An image state outside a metal in a pressing field

The image charge is 1, and its plane lies β = 3 behind the wall, so v = 0.25/(z + 3). In atomic units H = −½ d²/dz² + V on the continuum z > 0, with a hard wall at 0 and V = −v + 0.0005z. Enclose E, the lowest level.

Bounds are rounded outwards (lower ones down, upper ones up), and coefficients so as to lower each tangent and raise the parabola; even an exact value may get a small safety margin. Gaps and percentages come from the printed numbers.

Near 0, v ≈ 1/12 − (1/36)z, and far out v ≈ 0.25/z − 0.75/z². Since V ≥ −0.25/z, the Coulomb level with no nodes, n = 1, gives E ≥ −0.25²/(2·1²) = −1/32. V is convex in 1/z, so it lies above its tangent at z = 7, −0.00051 − 0.1471/z. Hence E ≥ −0.00051 − 0.1471²/(2·1²) ≥ −0.01133. V is concave in z², so it lies below the parabola −0.02412 + 0.00009897z² that touches at z = 10. Its frequency is ω = √0.00019794, so E ≤ −0.02412 + 1.5ω ≤ −0.00301.

The positive function ψ = z (z + 7.9)^(1.659) exp(−0.24z) has
  Hψ/ψ = V − 0.0288 + 0.03/z + 0.60816/(z + 7.9) − 0.5466405/(z + 7.9)².
Interval arithmetic shows that this exceeds −0.0079 everywhere, so by Barta's theorem E does too.
Some values, each from the unrounded v:
z | z·v | V | tangent | parabola | Hψ/ψ
0.3 | 0.0227 | −0.0756 | −0.491 | −0.0241 | 0.0616
1 | 0.0625 | −0.0620 | −0.148 | −0.0240 | 6.31e-4
2 | 0.100 | −0.0490 | −0.0741 | −0.0237 | −0.00695
5 | 0.156 | −0.0288 | −0.0299 | −0.0216 | −0.00769
7 | 0.175 | −0.0215 | −0.0215 | −0.0193 | −0.00766
10 | 0.192 | −0.0142 | −0.0152 | −0.0142 | −0.00776
20 | 0.217 | −8.70e-4 | −0.00787 | 0.0155 | −0.00707
50 | 0.236 | 0.0203 | −0.00345 | 0.223 | 0.00242

Temple's E ≥ ⟨H⟩ − variance/(ρ − ⟨H⟩) needs a floor ρ under all but one level. The tangent at z = 14, with n = 2, gives 0.0114 − 0.2676²/(2·2²) ≥ 0.00244. That is used as ρ. The trial φ = z (1 + 0.21z)exp(−0.21z) has Hφ = z (0.06615 − 0.0046305z)exp(−0.21z) + Vφ, so ⟨H⟩ ≈ 0.009450 − 0.022086 + 0.005102 = −0.007534, the first term being kinetic, with variance 7.08e-7. Subtracting 7.08e-7/0.00997 gives E ≥ −0.00761.

Lehmann's and Ritz's bounds from z (1 + αz)exp(−αz), with a geometric sequence of α chosen afresh in each row. The moments (uncertified) are Ritz's, and the variance is that of the mixture with the highest Temple bound. Gaps are relative to the last ⟨v⟩.
functions | first α | ratio | ⟨z⟩ | ⟨v⟩ | variance | lower | upper | gap/⟨v⟩ | seconds, given the α
1 | 0.21 | – | 10.2 | 0.0221 | 7.1e-7 | −0.007606 | −0.007534 | 0.0032 | 0.01
2 | 0.17 | 1.2 | 9.76 | 0.0227 | 1.1e-7 | −0.007584 | −0.007572 | 5.3e-4 | 0.01
3 | 0.24 | 1.3 | 9.78 | 0.0226 | 1.9e-8 | −0.0075750 | −0.0075730 | 8.8e-5 | 0.1
5 | 0.2 | 1.2 | 9.77 | 0.0226 | 1.4e-9 | −0.00757390 | −0.00757376 | 6.2e-6 | 0.02
8 | 0.1 | 1.3 | 9.77 | 0.0226 | 8.4e-11 | −0.0075737751 | −0.0075737670 | 3.6e-7 | 0.03

So −0.0075737751 ≤ E ≤ −0.0075737670. Half of the variance comes from z < 22 with one function, and from z < 52 with 8. Relative to ⟨v⟩, the earlier lower bounds fall short of the best upper one by 105% (Coulomb), 17% (tangent) and 1.4% (Barta).

Varying β:
β | tangent | parabola | lower | upper
1.05 | −0.01894 | −0.00648 | −0.014983 | −0.014982
2.1 | −0.01405 | −0.0044 | −0.010136 | −0.010135
3 | −0.01133 | −0.00301 | −0.007574 | −0.007573
4.2 | −0.00876 | −0.00163 | −0.005192 | −0.005191
8.4 | −0.00371 | 0.00148 | −0.000587 | −0.000586